Casimir inequalities for a spin-(1, ½, 1) Heisenberg strip with three sites, one square and one pendant spin per cell

Each cell n ∈ ℤ has spins aₙ, bₙ and cₙ of lengths 1, ½ and 1 (ħ = 1), and

H = Σₙ [aₙ·bₙ + aₙ·cₙ + cₙ·aₙ₊₂ + cₙ·cₙ₊₁].

Bound the ground-state energy per cell, e, in exact rationals by adding angular momenta.

Bounds and percentage ranges are rounded outwards (lower ends down, upper ends up). The gap and percentages come from the printed bounds.

Averaged over n, let x = ⟨aₙ·bₙ⟩, y = ⟨aₙ·cₙ + cₙ·aₙ₊₂⟩/2 and z = ⟨cₙ·cₙ₊₁⟩, so that e = x + 2y + z. A block here is two groups of spins, with one coupling inside each and one between them. The pairs in a group of total length A add up to [A(A + 1) − Σs(s + 1)]/2, and groups of lengths A ≥ B have a scalar product in [−B(A + 1), AB]. A block's lowest level, averaged over its images under the lattice's symmetries, is a linear inequality on the means, and a linear program combines these.

Single bonds give x ≥ −1, y ≥ −2 and z ≥ −2, so e ≥ −1 − 4 − 2 = −7.

Blocks of three spins:
- c₁·(a₁ + a₃) ≥ −1×(2 + 1), so y ≥ −3/2 (the last optimum had −2).
- c₂·(c₁ + c₃) ≥ −1×(2 + 1), so z ≥ −3/2 (was −2).
Then e = x + 2y + z ≥ −1 − 3 − 3/2 = −11/2 = −5.5. An optimal point is x = −1, y = −3/2, z = −3/2.

Blocks of four spins:
- a₃·(c₁ + b₃ + c₃) ≥ −1×(5/2 + 1), so x + 2y ≥ −7/2 (was −4).
- c₂·(c₁ + a₂ + c₃) ≥ −1×(3 + 1), so y + 2z ≥ −4 (was −9/2).
Then e = (1/4)x + (3/4)(x + 2y) + (1/2)(y + 2z) ≥ −1/4 − 21/8 − 2 = −39/8 = −4.875. An optimal point is x = −1, y = −5/4, z = −11/8.

Blocks of five spins:
- c₂·(c₁ + a₂ + c₃ + a₄) ≥ −1×(4 + 1), so y + z ≥ −5/2 (was −21/8).
Then e = (1/2)x + (1/2)(x + 2y) + (y + z) ≥ −1/2 − 7/4 − 5/2 = −19/4 = −4.75. An optimal point is x = −1, y = −5/4, z = −5/4. Such blocks of six gain nothing in x, y and z alone.

All two-group blocks of up to six among nine consecutive spins (ordered a₁, b₁, c₁, a₂, …), with 18 unknowns, stay at −19/4.

From above, take products of blocks in which two groups at full length are coupled to their least total spin. The projection theorem gives the moments, and a bond between blocks has their product. Periods of 1, 2 and 3 cells were searched.
- Single spins, repeated every two cells: point a₁, b₂, c₂ up and b₁, c₁, a₂ down. Then x = −1/2, y = −1 and z = −1, so e ≤ −7/2 = −3.5.
- Pairs: nothing lower was found.
- Up to five spins: nothing lower was found.

Numerically, locally translation-invariant density matrices on 8 spins certify e ≥ −4.515 (2 s for the best cluster tried), and a matrix-product state of bond dimension 32 certifies e ≤ −4.316 (2 s). The gap between the rational bounds −19/4 and −7/2 is 1.25, about 29% of |e| ≈ 4.316. By the numerical bounds, the rational lower bound's own error is 18 to 35% of that gap.

The matrix-product state has x = −0.835, y = −1.176 and z = −1.129 (uncertified). Its excess over −19/4, which includes its own error, is the sum of each inequality's slack times its multiplier:

inequality | slack | multiplier | product
x ≥ −1 | 0.165 | 1/2 | 0.083
x + 2y ≥ −7/2 | 0.313 | 1/2 | 0.157
y + z ≥ −5/2 | 0.195 | 1 | 0.195

These products, from the rounded means, add up to 0.435.

With coupling J on the z bonds, e = x + 2y + Jz. The inequalities above give:

J | optimal x, y, z | e ≥
0 to 2 | −1, −5/4, −5/4 | −7/2 − (5/4)J
2 to 4 | −1, −1, −3/2 | −3 − (3/2)J